An acceptor in a spherical valence band

The Luttinger parameters are γ₁ = 1 and γ₂ = γ₃ = 0.35. With spin-3/2 matrices J, in effective atomic units, H = 0.9375p² − 0.35(p·J)² − 1/r. Enclose E, the lowest level with total angular momentum F = 5/2 and odd parity, in the 3D continuum.

Bounds are rounded outwards (lower ones down, upper ones up), and each ε up to which W ≥ 0 is proved is rounded down. Gaps and percentages come from the printed numbers.

The bands' inverse masses are 0.3 and 1.7. The kinetic energy is ½p·Gp for a 12×12 matrix G, whose symmetric choice has eigenvalues −0.4 (×4), 1.35 (×6) and 2.75 (×2). The momenta commute, so 0.7iε_abc J_c can be added to G_ab for free, which makes them 0.3 (×10) and 4.5 (×2).

The kinetic energy is at least 0.15p², and the sector's lowest Coulomb level has n = 2, so E ≥ −1/(2·0.3·2²) ≥ −0.4167. From above, the trial function r e^(−λr) with nℓ = 2p has ⟨H⟩ = 0.57λ² − 0.5λ, and λ = 0.44 gives E ≤ −0.1096.

To prove E ≥ ε, show that H − ε has no negative eigenvalue. For a share t of the kinetic energy, write H − ε = [t(p² + λ²)/2 − 1/r] + W. The bracket is diagonal in the Sturmians, which are Coulomb functions with the common exponent λ and ⟨1/r⟩ = 1. Its entries are tλn − 1, with n = radial nodes + ℓ + 1, so only the first few are negative. W is a sum of squares ‖Xψ‖². Projecting each Xψ on a few Sturmians can only lower it, and leaves a finite matrix (Bazley–Fox).

Take t = 0.29, λ = 1.3 and ε = −0.2451, so that W = ½p·(G − 0.29)p + 0.00005. Drop the last term, which is positive. Let c₁ to c₈ be ψ's coefficients on (nℓ) = 2p, 3p, 4p, 4f, 5p, 5f, 6p, 6f. The bracket is nonnegative on all others, and on these it gives
  −0.246c₁² + 0.131c₂² + 0.508c₃² + 0.508c₄² + 0.885c₅² + 0.885c₆² + 1.262c₇² + 1.262c₈².
Projected on n ≤ 5, the term in p·(G − t)p adds
  1.085(c₁ + 0.4547c₂ − 0.1145c₃ + 1.134c₄ − 0.2025c₅ + 0.5011c₆ − 0.1071c₇ + 0.2126c₈)²
  + 1.256(c₂ + 0.4436c₃ − 0.07810c₄ − 0.4453c₅ + 1.102c₆ − 0.2356c₇ + 0.4675c₈)²
  + 1.162(c₃ − (4√14/85)c₄ + 0.004426c₅ − 0.001169c₆ − 0.5312c₇ + (20√14/71)c₈)²
  + 0.04164(c₄ + 0.2400c₆ − 0.05352c₈)²
  + 0.01210(c₅ − (6√14/85)c₆ + (2√7/7)c₇ − (18√7/85)c₈)²
  + 0.03294(c₆ + (√2/3)c₈)²
  + 0.003250(c₇)²
  + 0.02474(c₈)².
The sum has the diagonal 0.839, 1.61, 1.93, 1.99, 1.19, 2.72, 1.68, 2.91. Eliminating c₈ down to c₁ gives the pivots 2.91, 1.45, 2.49, 0.990, 1.87, 1.03, 0.548, 0.040. With no negative pivots, E ≥ −0.2451.

Now every square is projected on n ≤ N + 1. The upper bound is Rayleigh–Ritz's on n ≤ N, with its own λ, and both are checked in interval arithmetic.
N | functions | λ | t | lower | upper | gap/binding | seconds, given λ
2 | 1 | 1.3 | 0.285 | −0.241 | −0.10 | 0.61 | 0.2
3 | 2 | 1.2 | 0.298 | −0.238 | −0.10 | 0.60 | 0.1
4 | 4 | 1.2 | 0.298 | −0.2315 | −0.2274 | 0.018 | 0.2
6 | 8 | 1.2 | 0.298 | −0.23055 | −0.22986 | 0.0030 | 0.2
8 | 12 | 1.2 | 0.298 | −0.230366 | −0.230223 | 6.2e-4 | 0.2
11 | 18 | 1.2 | 0.298 | −0.230301 | −0.2302675 | 1.5e-4 | 0.2
15 | 26 | 2 | 0.11 | −0.2302796 | −0.2302750 | 2.0e-5 | 0.2
21 | 38 | 2.5 | 0.073 | −0.23027685 | −0.23027646 | 1.7e-6 | 0.2
29 | 54 | 3 | 0.051 | −0.230276568 | −0.230276530 | 1.7e-7 | 0.2
The binding energy obeys 0.230276530 ≤ −E ≤ 0.230276568, and relative gaps use its lower end. The earlier lower bounds fall short of the best upper one by 81% (heaviest mass) and 6.4% (the worked projection).

At N = 15 and λ = 2, a small t leaves more Sturmians with tλn < 1, and a large t makes W ≥ 0 fail sooner:
t | 1/(tλ) | W ≥ 0 is proved up to ε = | lower
0.01 | 50.0 | −0.0200 | none found
0.03 | 16.7 | −0.0600 | −0.2302817
0.06 | 8.33 | −0.1200 | −0.2302808
0.11 | 4.55 | −0.2200 | −0.2302796
0.2 | 2.50 | −0.4000 | −0.401

The best Ritz function's moments (uncertified), with the first trial's in brackets, are ⟨1/r⟩ ≈ 0.461 (0.220), ⟨r⟩ ≈ 2.83 (5.68) and ⟨p²⟩ ≈ 1.36 (0.194). The weights of ℓ = 1 and 3 are 0.6155 and 0.3845.

Other levels, bounded the same way:
sector | level | lower | upper | level − E ≥ | ≤
F = 3/2, even | 1 | −0.92852 | −0.92848 | −0.69825 | −0.69820
F = 3/2, odd | 1 | −0.38364 | −0.38360 | −0.15337 | −0.15332
F = 5/2, even | 1 | −0.16760 | −0.16758 | 0.06267 | 0.06270

Varying a factor on γ₂ and γ₃:
factor | binding at least | at most
0.3 | 0.12603 | 0.12604
0.6 | 0.14293 | 0.14294
0.9 | 0.19420 | 0.19422
1 | 0.23027 | 0.23028